A Delsarte–Yudin test of the mirrors of the reflection group G(4, 4, 4) as a ground state of exp(−4r²) on ℂP³

N = 24 pure states of a system with 4 levels act as classical particles. Unit vectors x and y have the distance r = √(1 − |⟨x,y⟩|²). The energy E sums exp(−4r²) over all 276 pairs, and E₀ is its minimum. The candidate is the states (|i⟩ + ω|j⟩)/√2 with i < j and ω⁴ = 1.

Bounds are rounded outwards (lower ones down, upper ones up). Unlike other decimals, differences from a bound (also as percentages) use its printed value.

On the same two levels, the other phases give |1 + ω|²/4 = 1/2, 0, 1/2. The 16 states that share one level give 1/4, and the rest are orthogonal.

With t = |⟨x,y⟩|², a pair has f(t) = exp(4t − 4). The zonal polynomials of ℂP³ are P₁ = (4t − 1)/3, P₂ = (15t² − 10t + 1)/6, P₃ = (56t³ − 63t² + 18t − 1)/10, P₄ = (210t⁴ − 336t³ + 168t² − 28t + 1)/15, … Decimals are calculated from unrounded values, and then rounded.
t | partners n | f | P₁ | P₂ | P₃ | P₄
0 | 5 | 0.0183156 | −1/3 | 1/6 | −1/10 | 1/15
1/4 | 16 | 0.0497871 | 0 | −3/32 | 7/160 | 3/640
1/2 | 2 | 0.135335 | 1/3 | −1/24 | −3/40 | 1/120
So E/N = ½ Σ n f = 0.579421. The candidate's structure factors S_k = 1 + Σ n P_k are S₁ = 0, S₂ = 1/4, S₃ = 21/20, S₄ = 57/40, so it's a 1-design. Any configuration's S_k are sums of squares, and for h = Σ c_k P_k,
2E/N = 24c₀ − h(1) + Σ n (f − h) + Σ_(k≥1) c_k S_k.
A bound needs h ≤ f and c₁, c₂, … ≥ 0.

Interpolating f at its own 0, 1/4, 1/4, 1/2, 1/2 gives Newton coefficients 0.0183156, 0.125886, 0.29305, 0.558256, 0.678806, and h = 0.0708629 + 0.269461 P₁ + 0.307695 P₂ + 0.172418 P₃ + 0.0484861 P₄. It proves E₀/N ≥ 0.4158, and misses the candidate by (c₂S₂ + c₃S₃ + c₄S₄)/2 ≈ 0.164.

In an ideal 2-design, the 23 partners would have Σt = 5, Σt² = 7/5. Radau quadrature puts them at 0 and the root of 25t − 7, with weights 5.14, 17.86. The divided differences of f at 0, 7/25, 7/25 are
order 0: 0.0183156, 0.0561348, 0.0561348
order 1: 0.135068, 0.224539
order 2: 0.319538
Newton's products expand as
t = 1/4 + (3/4) P₁
t(t − 7/25) = 3/100 + (29/100) P₁ + (2/5) P₂
So h = 0.0616689 + 0.193967 P₁ + 0.127815 P₂. The slack f − h = t(t − 7/25)² f⁽³⁾(ξ)/6 is nonnegative, like every derivative of f. Hence E₀/N ≥ (24c₀ − h(1))/2 ≈ (24 × 0.0616689 − 0.38345)/2, and
0.5483 ≤ E₀/N ≤ 0.5795.

These bounds differ by 0.0312, which is 13% of the 0.242 saved over random positions. Of the slack, 2.6% comes from t = 1/4, 46.1% from t = 1/2 and 51.3% from S₂. The candidate is not a ground state: numerical descent reaches a verified E/N ≤ 0.5524, which is below the candidate's E/N by 0.0270, or 87% of the gap. So 0.5483 ≤ E₀/N ≤ 0.5524.

Lower degrees give 0.502 (degree 1, contacts at 0.217).